Temple's bound by hand for the lowest S level of charges −3, −1, +7 with masses 5, 1, ∞

Particles 1, 2 and 3 have charges −3, −1, +7 and masses 5, 1, ∞, and move in continuous space. With ħ = 1,
H = p₁²/10 + p₂²/2 − 21/r₁ − 7/r₂ + 3/r₁₂,
where r₁ and r₂ are measured from particle 3.
The S sector has L = 0 and even parity. Its continuum starts at E∞ = −1102.5, the 1s energy of the pair (1, 3). Enclose its lowest level E₁ with a single exponential, relative to the binding energy B = E∞ − E₁.

Bounds are rounded outwards (lower ones down, upper ones up). Gaps and the final percentages come from the printed numbers.

The next level. Removing the positive term 3/r₁₂ lowers the first levels to −1127 (1s1s), −1108.625 (1s2s) and −1105.222… (1s3s). On 1s1s and 1s2s, r₁₂ has the matrix D ≈ [0.21492, −0.079683; −0.079683, 0.85730], and by Cauchy–Schwarz 1/r₁₂ is at least the operator that is D⁻¹ on them and 0 elsewhere (Bazley's projection). Adding 3D⁻¹ to their energies gives [−1112.543, 1.344; 1.344, −1105.001], with eigenvalues −1112.775 and −1104.769. 1s3s and the higher states stay put, so, rounding down, E₂ ≥ −1105.23. With no level in between, (H − E₁)(H + 1105.23) ≥ 0, which is Temple's E₁ ≥ ⟨H⟩ − σ²/(−1105.23 − ⟨H⟩) for a state with ⟨H⟩ < −1105.23 and variance σ².

An uncorrelated function. Take φ = exp(−105r₁ − 3.5r₂), with θᵢ the angle at particle i:
Hφ/φ = −1108.625 − 3.5/r₂ + 3/r₁₂.
Here ⟨1/r₂⟩ = 3.5 and ⟨1/r₁₂⟩ ≈ 3.4928, so ⟨H⟩ ≈ −1108.6250 − 12.2500 + 10.4784 = −1110.3966, which rounds up to −1110.39. Also ⟨1/r₁₂²⟩ ≈ 24.210, ⟨1/r₂²⟩ = 24.5 and ⟨1/(r₂r₁₂)⟩ = 44835/1922. The covariances of 1/r₂ and 1/r₁₂ are
[12.250, 11.102; 11.102, 12.010].
Weighted by the coefficients in Hφ/φ, the diagonal gives 150.06 + 108.09 and the cross terms −233.14, so σ² ≈ 25.0. Subtracting 25.0/5.16 gives −1115.24 ≤ E₁ ≤ −1110.39.

A correlated function. Take φ = exp(−105r₁ − 3.5r₂ + 0.1r₁₂):
Hφ/φ = −1108.631 − 3.5/r₂ + 2.88/r₁₂ + 2.1 cos θ₁ + 0.35 cos θ₂.
Here ⟨1/r₂⟩ ≈ 3.4002, ⟨1/r₁₂⟩ ≈ 3.3932, ⟨cos θ₁⟩ ≈ 0.033269 and ⟨cos θ₂⟩ ≈ 0.99806, so ⟨H⟩ ≈ −1108.6310 − 11.9007 + 9.7724 + 0.0699 + 0.3493 = −1110.3401, which rounds up to −1110.34. The covariances of 1/r₂, 1/r₁₂, cos θ₁ and cos θ₂ are
[11.566, 10.506, 0.10006, −0.025640; 10.506, 11.338, −8.3953e-4, −0.025186; 0.10006, −8.3953e-4, 0.33310, −2.3987e-4; −0.025640, −0.025186, −2.3987e-4, 2.1105e-4].
Weighted by the coefficients in Hφ/φ, the diagonal gives 141.684 + 94.042 + 1.469 + 0.00003 and the cross terms −213.270, so σ² ≈ 23.93. Subtracting 23.93/5.11 gives −1115.03 ≤ E₁ ≤ −1110.34.

For scale, a separate calculation with 111 Hylleraas terms gives −1110.5378 ≤ E₁ ≤ −1110.5365, whose upper end gives B ≈ 8.04. These are several choices of exp(−αr₁ − βr₂ + γr₁₂), some tuned on a coarse grid:
choice | α, β, γ | E₁ ≤ | σ² | E₁ ≥ | gap/B
hydrogenic | 105, 7, 0 | −1106.158 | 416 | −1555 | 56
tuned for ⟨H⟩ at γ = 0 | 105, 4, 0 | −1110.53 | 27.1 | −1115.65 | 0.64
tuned for Temple at γ = 0 | 105, 3.5, 0 | −1110.39 | 25.0 | −1115.24 | 0.60
tuned for ⟨H⟩ | 105, 4, 0 | −1110.53 | 27.1 | −1115.65 | 0.64
tuned for Temple | 105, 3.5, 0.1 | −1110.34 | 23.93 | −1115.03 | 0.58
exact cusps | 105, 7, 2.5 | −1109.81 | 914 | −1310 | 25

One more term, ψ = (1 + t f) exp(−105r₁ − 3.5r₂ + 0.1r₁₂), with t chosen for the lower bound:
f | t | E₁ ≤ | σ² | E₁ ≥ | gap/B
r₁r₂ cos θ₃ | 0.14 | −1110.34 | 23.1 | −1114.87 | 0.56
r₂² | 2.5 | −1108.53 | 17.75 | −1113.91 | 0.67
The table leaves out f = r₁₂, r₁₂², (r₁ − r₂)², r₁r₂, r₁, r₂ and (r₁₂ − r₂), each of which removes under 3% of the lower bound's error. For f = r₂², in Lehmann's form, E₁ ≥ −1105.23 + ‖(H + 1105.23)ψ‖²/⟨ψ|H + 1105.23|ψ⟩ ≈ −1105.23 − (50.04 + 13.66t + 1.896t²)/(5.110 + 2.112t + 0.1088t²), which at t = 2.5 is at least −1113.91.

Measured from −1110.5365, that function's upper bound is 25% of B higher and its lower bound 42% lower, against 200% without repulsion. Bazley's small matrix itself gives E₁ ≥ −1112.78, which is 28% lower, and so beats every Temple bound from these one- and two-term functions.